The 1sσ level of C⁵⁺ beside an antiproton at R = 0.25 bohr

An electron in ℝ³ has H = −½Δ − 6/r_A + 1/r_B in atomic units, with A and B fixed 0.25 apart. In ξ = (r_A+r_B)/0.25 and η = (r_B−r_A)/0.25, 1sσ has axial angular momentum m = 0, no node in ξ and no node in η. We enclose the 1sσ eigenvalue E.

Bounds are rounded outwards (lower ones down, upper ones up). Gaps and percentages come from the printed numbers, unless stated otherwise.

At R = 0 the level is the 1s state of charge 5, at −25/2. At large R, 1sσ becomes A's n = 1 parabolic state with n₁ = 0, n₂ = 0, at −18.

With E = −32p², 2r_Ar_B(H−E) splits into
X = −∂(ξ²−1)∂ + p²(ξ²−1) − 1.25ξ on ξ > 1 and Y = −∂(1−η²)∂ + p²(1−η²) − 1.75η on |η| < 1.
Let α be X's lowest eigenvalue, and β Y's lowest. Both grow with p, and they cancel at the p of 1sσ. So any p and λ with α ≥ λ ≥ −β prove E ≥ −32p², and the reverse inequalities prove the reverse.

For a lower bound take p = 0.678 and λ = 0.18, and put ν = 1.25/2p = 625/678 and x = 1.356(ξ−1). Expand in Laguerre functions, f = e^(−x/2) Σ cₖLₖ(x). X is the diagonal 2.712(k+1/2) − ν(ν−1) − 1.25, plus D†D with D = x d/dx + x/2 + 53/678. D†D is a sum of squares that link neighbouring k. Dropping the squares that reach k ≥ 2 can only lower X − 0.18. It leaves a diagonal tail ≥ 5.42 and this form, exact in the proof and rounded here:
−0.001940c₀² + 2.710c₁² + (−0.07817c₀ + c₁)².
Gaussian elimination, here and below on the exact form, gives the pivots 0.00417 (c₀), 2.25 (c₁). Each negative one counts an eigenvalue under λ, and with no negative pivot, α ≥ 0.18.

On series Σ (2l+1)uₗPₗ(η) of Legendre polynomials, Y + 0.18 has the form Σ [(2l+1)(l²+l−1.57)uₗ² + 1.75(l+1)(uₗ−uₗ₊₁)² + 0.459684(l+1)(l+2)(uₗ−uₗ₊₂)²/(2l+3)]. Dropping the squares that reach l ≥ 4 leaves a tail ≥ 18.43 and this symmetric 4×4 band matrix:
l | diagonal | to l+1 | to l+2 | pivot
0 | 0.4865 | −1.75 | −0.3065 | 0.486
1 | 7.092 | −3.5 | −0.5516 | 0.796
2 | 31.21 | −5.25 | – | 4.40
3 | 78.81 | – | – | 62.3
With no negative pivot, β ≥ −0.18 and E ≥ −32(0.678)² ≥ −14.71.

For an upper bound keep every square, but set the coefficients with k ≥ 2 or l ≥ 4 to zero, which can only raise α and β. At p = 0.675, λ = 0.175 and ν = 25/27, X − 0.175 gives
−0.006413c₀² + 2.694c₁² + (−0.07407c₀ + c₁)² + (−1.074c₁)²,
which is about −0.00093 at (c₀, c₁) = (1, 0), so α < 0.175. Y + 0.175 gives Σ [(2l+1)(l²+l−1.575)uₗ² + 1.75(l+1)(uₗ−uₗ₊₁)² + 0.455625(l+1)(l+2)(uₗ−uₗ₊₂)²/(2l+3)], which is about −35 at (u₀, u₁, u₂, u₃) = (200, 53, 8, 1). So β < −0.175 and E < −14.58.

Keeping N Laguerre and L Legendre terms, and tuning p, gives these bounds on E. The spreads are the distances between the two bounds on α, and on β, at the true p.
N | L | α spread | β spread | lower | upper | gap/(−E) | time
0 | 0 | – | – | −60.6 | none | – | 7 ms
2 | 2 | 0.0004 | 0.5 | −22.7 | −14.2 | 58% | 10 ms
2 | 4 | 0.0004 | 0.001 | −14.627 | −14.610 | 0.12% | 9 ms
3 | 6 | 4×10⁻⁵ | 1×10⁻⁷ | −14.61190 | −14.61143 | 0.0032% | 10 ms
4 | 6 | 8×10⁻⁶ | 1×10⁻⁷ | −14.611632 | −14.611550 | 0.00056% | 7 ms
5 | 6 | 2×10⁻⁶ | 1×10⁻⁷ | −14.611590 | −14.611571 | 0.00013% | 9 ms
6 | 6 | 4×10⁻⁷ | 1×10⁻⁷ | −14.6115810 | −14.6115756 | 3.7×10⁻⁵% | 7 ms
8 | 8 | 3×10⁻⁸ | <10⁻¹¹ | −14.61157733 | −14.61157698 | 2.4×10⁻⁶% | 7 ms
The first row, with no squares, solves 2p + 0.625/p − 0.390625/p² = 3. With long cuts but one whole group of squares omitted, the bound is −32.0 without 1.75(1−η) (119% too low), −18.5 without p²(1−η²) (27% too low) and −14.660 without D†D (0.33% too low).

Uncertified, the eigenfunctions of X and Y for 1sσ have ⟨ξ⟩ = 1.715, ⟨ξ²⟩ = 3.460, ⟨η⟩ = 0.473 and ⟨η²⟩ = 0.427. So ⟨1/r_A⟩ = 8(1.715 + 0.473)/(3.460 − 0.427) = 5.77, ⟨1/r_B⟩ = 8(1.715 − 0.473)/(3.460 − 0.427) = 3.28. Their unrounded values give ⟨−½Δ⟩ = 16.7 and, by the virial theorem, dE/dR = −8.5.

Changing the number of η nodes from 0, cuts that reach a gap of 0.01% before rounding give:
level | ξ, η nodes | p | N | L | E
1sσ | 0, 0 | 0.68 | 3 | 5 | [−14.613, −14.611]
2pσ | 0, 1 | 0.31 | 3 | 5 | [−3.0150, −3.0148]
3dσ | 0, 2 | 0.21 | 3 | 5 | [−1.3822, −1.3820]
4fσ | 0, 3 | 0.16 | 4 | 6 | [−0.78033, −0.78031]
5gσ | 0, 4 | 0.12 | 5 | 7 | [−0.49979, −0.49978]